Interstitial ordering on the pyrochlore lattice, with a hard core, V₆, V₇ and V₇′

The infinite pyrochlore lattice has sites (0,0,0), (1,1,0), (1,0,1), (0,1,1), repeated with periods (2,2,0), (2,0,2) and (0,2,2), with metric R² = x² + y² + z². Each site has an occupation n = 0 or 1, and H = Σ V nᵢnⱼ, counting each pair once, with couplings labelled by symmetry class. No two particles may form a pair of class 1, 2, 3, 3′, 4 or 5. The particles model guest atoms in the octahedral sites of a spinel framework, ignoring any lower symmetry of the host.

class | R² | example | pairs per site
1 | 2 | (0,0,0) to (1,1,0) | 3
2 | 6 | (0,0,0) to (2,−1,1) | 6
3 | 8 | (0,0,0) to (−2,2,0), no site at its midpoint | 3
3′ | 8 | (0,0,0) to (2,2,0), a site at its midpoint | 3
4 | 10 | (0,0,0) to (−3,1,0) | 6
5 | 14 | (0,0,0) to (3,2,1) | 12
6 | 16 | (0,0,0) to (4,0,0) | 3
7 | 18 | (0,0,0) to (4,1,1) | 6
7′ | 18 | (0,0,0) to (3,3,0) | 3

Bound the least energy per site E₀ at each filling θ from 0 to close packing, for (V₆, V₇, V₇′) = (−8, 7, 5) and (20, −8, −11).

With spatial averages θ = ⟨n⟩ and P = ⟨nᵢnⱼ⟩, the energy per site is E = 3V₆P₆ + 6V₇P₇ + 3V₇′P₇′. An inequality that holds in every state of a small cluster can be averaged over all the cluster's symmetry images. That makes it a linear constraint on these moments in any configuration, periodic or not. Below, a, b, c, … are the values on a cluster's sites, in order, and brackets give the classes of their pairs. Coexisting domains of two structures attain the chord between their points (θ, E). Kanamori's method proves a chord to be E₀ by writing E minus the chord as a sum of nonnegative terms.

For (−8, 7, 5), E = −24P₆ + 42P₇ + 15P₇′. A search of periodic cells suggests these structures, with moments (θ, P₆, P₇, P₇′):
I: the empty lattice; (0, 0, 0, 0); E = 0
II: particles only at (1,1,0), with periods (4,0,0), (0,4,0), (0,0,4) (16-site cell); (1/16, 1/16, 0, 0); E = −3/2
III: particles only where 4x + z ≡ 0 mod 15 (60-site cell); (1/15, 1/45, 1/45, 1/90); E = 17/30

On the 4-site cluster a (0,−1,−1), b (0,0,0), c (4,0,0), d (0,1,1) [ab, ad, bd excluded; bc in class 6; ac, cd in 7], the integer N = a+b−c+d has ⟨N⟩ = 2θ and ⟨N²⟩ = 4θ − 2P₆ − 4P₇, so N(N−1) ≥ 0 gives L₁ = θ − P₆ − 2P₇ ≥ 0.
Chord I–II is exact, as E + 24θ = 24L₁ + 90P₇ + 15P₇′ ≥ 0.
On the tetrahedron a (−4,0,0), b (0,0,0), c (−1,3,0), d (0,1,1) [bc, bd, cd excluded; ab in 6; ad in 7; ac in 7′], L₂ = ⟨a(1−b)(1−c)(1−d)⟩ = θ − P₆ − P₇ − P₇′ ≥ 0.
On a (0,0,0), b (1,1,0), c (2,2,0), d (3,3,0), e (1,0,1), f (0,1,1), g (4,1,1), k (3,2,1), l (2,3,1), m (1,4,1), o (2,0,2), p (3,1,2), r (0,2,2), s (1,3,2), t (3,0,3), u (2,1,3), v (1,2,3), w (0,3,3), β (1,1,4), add these lines, whose means follow the arrows:
  −3(a + b + c + d + e + f + k + l + o + p + r + s + t + u + v + w) → −48θ
  ag + am + aβ → 3P₇
  3(ad + at + aw + dt + dw + tw) − (gm + gβ + mβ) → 15P₇′
Over 54 allowed states the least sum is −3, so L₃ = 1 − 16θ + P₇ + 5P₇′ ≥ 0.
On a (3,0,−1), b (2,1,−1), c (1,2,−1), d (3,−1,0), e (0,0,0), f (4,0,0), g (1,1,0), k (2,2,0), l (3,3,0), m (2,−1,1), o (1,0,1), p (0,1,1), r (4,1,1), s (3,2,1), t (2,3,1), u (1,−1,2), v (2,0,2), w (3,1,2), β (0,2,2), γ (4,2,2), ζ (1,3,2), η (2,1,3), add:
  −(e + l + u + γ) − 2(a + b + c + d + f + g + k + m + o + p + r + s + t + v + w + η) → −36θ
  2(bη + mt + pr) + dl + ef − (uζ + βγ) → 6P₆
  2(aη + cη + dt + fp) + er + lm + pγ + tu → 12P₇
  cu + cγ → 2P₇′
Over 53 allowed states the least sum is −2, so L₄ = 1 − 18θ + 3P₆ + 6P₇ + P₇′ ≥ 0.
Chord II–III is not proved: E − (496θ − 2495/74) = (491/74)L₁ + (5605/74)L₂ + (1055/74)L₃ + (720/37)L₄ ≥ 0 falls 45/37 short.
On a (1,−1,−2), b (2,0,−2), c (−1,1,−2), d (0,2,−2), e (0,−1,−1), f (−1,0,−1), g (3,0,−1), k (2,1,−1), l (1,2,−1), m (0,3,−1), o (3,−1,0), p (0,0,0), r (1,1,0), s (2,2,0), t (−1,3,0), u (2,−1,1), v (1,0,1), w (0,1,1), β (−1,2,1), γ (3,2,1), ζ (2,3,1), η (2,0,2), κ (3,1,2), ξ (0,2,2), π (1,3,2), add:
  2(a + c + o + t + κ + π) − (b + d + e + f + g + m + u + β + γ + ζ + η + ξ) − 2(k + l + p + r + s + v + w) → −14θ
  2(bη + dξ + em + fg + uζ + βγ) → 12P₆
  −3(am + aη + bκ + cg + cξ + dπ + et + fo + oζ + tγ + uπ + βκ) → −36P₇
  4(bβ + du + eγ + fζ + gξ + mη) − 2(aβ + aγ + bt + cu + cζ + do + eκ + fπ + gπ + mκ + oξ + tη) → 0, in a further class 8, with R² = 22
Over 121 allowed states the least sum is −2, so L₅ = 1 − 7θ + 6P₆ − 18P₇ ≥ 0.
Also 31/451 − θ = (6/41)L₁ + (30/451)L₂ + (30/451)L₄ + (1/451)L₅, so close packing lies between 1/15 and 31/451.

A linear program at fixed θ also bounds E₀, starting from the range that the one-site moment leaves each term alone (Fréchet's inequalities). The table gives its bound at the θ of II and III as larger clusters are admitted, and the worst gap there, relative to |E| = 3/2 of II.

θ | 1/16 | 1/15 | gap
each term alone (Fréchet) | −3/2 | −8/5 | 144%
plus L on ≤ 4 sites | −3/2 | −8/5 | 144%
plus L on ≤ 19 sites | −3/2 | −27/25 | 110%
plus L on ≤ 22 sites | −3/2 | −53/85 | 79%
plus L on ≤ 25 sites | −3/2 | −53/85 | 79%

For (20, −8, −11), E = 60P₆ − 48P₇ − 33P₇′. The candidates are:
I: θ = 0, E = 0
IV: particles only at (0,0,0), (4,1,1), (1,4,1), (1,1,4), with periods (4,4,4), (4,−4,4), (−4,4,4) (64-site cell); (1/16, 0, 1/32, 1/32); E = −81/32
III: θ = 1/15, E = −1/10

Chord I–IV is exact, as E + (81/2)θ = (15/2)L₁ + 33L₂ + (201/2)P₆ ≥ 0.
Chord IV–III is not proved: E − ((1167/2)θ − 38085/902) = (936/41)L₁ + (30387/451)L₂ + (15504/451)L₄ + (7077/902)L₅ ≥ 0 falls 2907/902 short.
At θ = 1/16 the linear program's bound, with Fréchet's inequalities always kept, drops from −81/32 to −57/16 without L₂. No other single L matters there.

The searches whose results were kept took 0.9 s, with candidate clusters and inequalities already listed.